A two-dimensional donor in a magnetic field, with a flux line: moment bounds

In effective atomic units H = ½(p + A)² − 1/r in the continuum plane, with A_φ = 2r + (1/3)/r and no spin. Enclose E, the lowest level that goes as e^(imφ) with m = 0 and vanishes at the origin.

Bounds are rounded outwards (lower ones down, upper ones up). Gaps and percentages come from the printed numbers.

The radial potential is (1/18)/r² − 1/r + 2/3 + 2r². Without the charge, the lowest radial function is g = r^(1/3) exp(−r²), at 10/3. Write E = 10/3 − b. Then b > 0, and dropping the r² term gives b ≤ 254/75.

The true radial function ψ is positive, so μⱼ = ∫rʲgψ dr are moments of a positive measure. Testing the equation against rʲg gives (b + 2j)μⱼ₊₁ = μⱼ + ½j(j + 2/3)μⱼ₋₁. From μ₀ = 1,
  μ₁ = 1/b
  μ₂ = (μ₁ + (5/6)μ₀)/(b + 2) = (6 + 5b)/[6b(2 + b)]
  μ₃ = (μ₂ + (8/3)μ₁)/(b + 4) = (38 + 21b)/[6b(2 + b)(4 + b)]
  μ₄ = (μ₃ + (11/2)μ₂)/(b + 6) = (340 + 328b + 55b²)/[12b(2 + b)(4 + b)(6 + b)]
  μ₅ = (μ₄ + (28/3)μ₃)/(b + 8) = (13788 + 10168b + 1341b²)/[36b(2 + b)(4 + b)(6 + b)(8 + b)]
  μ₆ = (μ₅ + (85/6)μ₄)/(b + 10) = (258776 + 272276b + 67962b² + 4675b³)/[72b(2 + b)(4 + b)(6 + b)(8 + b)(10 + b)]

So every Hankel determinant of the moments is positive. Each is cleared of positive factors here, and solved within the interval left so far.
  μ₀μ₂ − μ₁²: −12 + 5b² > 0, so b ≥ 1.5491.
  μ₁μ₃ − μ₂²: 312 + 204b − 34b² − 25b³ > 0, so b ≤ 2.9127.
  3×3, from μ₀ to μ₄: 3168 − 8784b − 15744b² − 3912b³ + 3142b⁴ + 1571b⁵ + 175b⁶ > 0, so b ≥ 1.9775.
  3×3, from μ₁ to μ₅: 7785792 + 14391360b + 8446224b² + 194064b³ − 1742356b⁴ − 724100b⁵ − 115465b⁶ − 6525b⁷ > 0, so b ≤ 2.1214.
  4×4, from μ₀ to μ₆: 54382593024 + 135482029056b + 100891236096b² − 18129705984b³ − 66629102976b⁴ − 34458675840b⁵ − 1979720288b⁶ + 5001266432b⁷ + 2405296388b⁸ + 544050356b⁹ + 68138447b¹⁰ + 4535900b¹¹ + 125125b¹² > 0, so b ≥ 2.0546.

To illustrate, take b a little off the final result. At b = 2.05, μ₁ to μ₆ are 0.487805, 0.326207, 0.268929, 0.256282, 0.275252 and 0.324142, and the matrix from μ₀ has pivots 1.00, 0.0883, 0.0133 and −0.0022. At b = 2.08, μ₁ to μ₇ are 0.4807692, 0.3220840, 0.2638380, 0.2518935, 0.2692839, 0.3176967 and 0.4050692, and the matrix from μ₁ has pivots 0.481, 0.0481, 0.00702 and −0.0079. So both are excluded.

Exact root isolation continues this, with abs(b) taken at the last upper bound:
last moment | degree in b | b ≥ | b ≤ | gap/abs(b) | seconds
μ₂ | 2 | 1.5 | 3.4 | 0.92 | <0.001
μ₃ | 3 | 1.5 | 3.0 | 0.73 | 0.001
μ₄ | 6 | 1.97 | 2.92 | 0.46 | 0.003
μ₅ | 7 | 1.97 | 2.13 | 0.077 | 0.003
μ₆ | 12 | 2.054 | 2.122 | 0.033 | 0.006
μ₇ | 14 | 2.054 | 2.070 | 0.0077 | 0.01
μ₈ | 20 | 2.0637 | 2.0695 | 0.0028 | 0.01
μ₉ | 22 | 2.0637 | 2.0652 | 7.3e-4 | 0.02
μ₁₀ | 30 | 2.06463 | 2.06513 | 2.4e-4 | 0.03
μ₁₁ | 33 | 2.06463 | 2.06476 | 6.3e-5 | 0.03
μ₁₂ | 42 | 2.064716 | 2.064757 | 2.0e-5 | 0.09
μ₁₃ | 45 | 2.064716 | 2.064727 | 5.3e-6 | 0.1
μ₁₄ | 56 | 2.0647237 | 2.0647270 | 1.6e-6 | 0.2
So 1.2686063 ≤ E ≤ 1.2686097. First-order theory gives b ≈ √2·Γ(5/6)/Γ(4/3) ≈ 1.788, which understates the binding by 13%.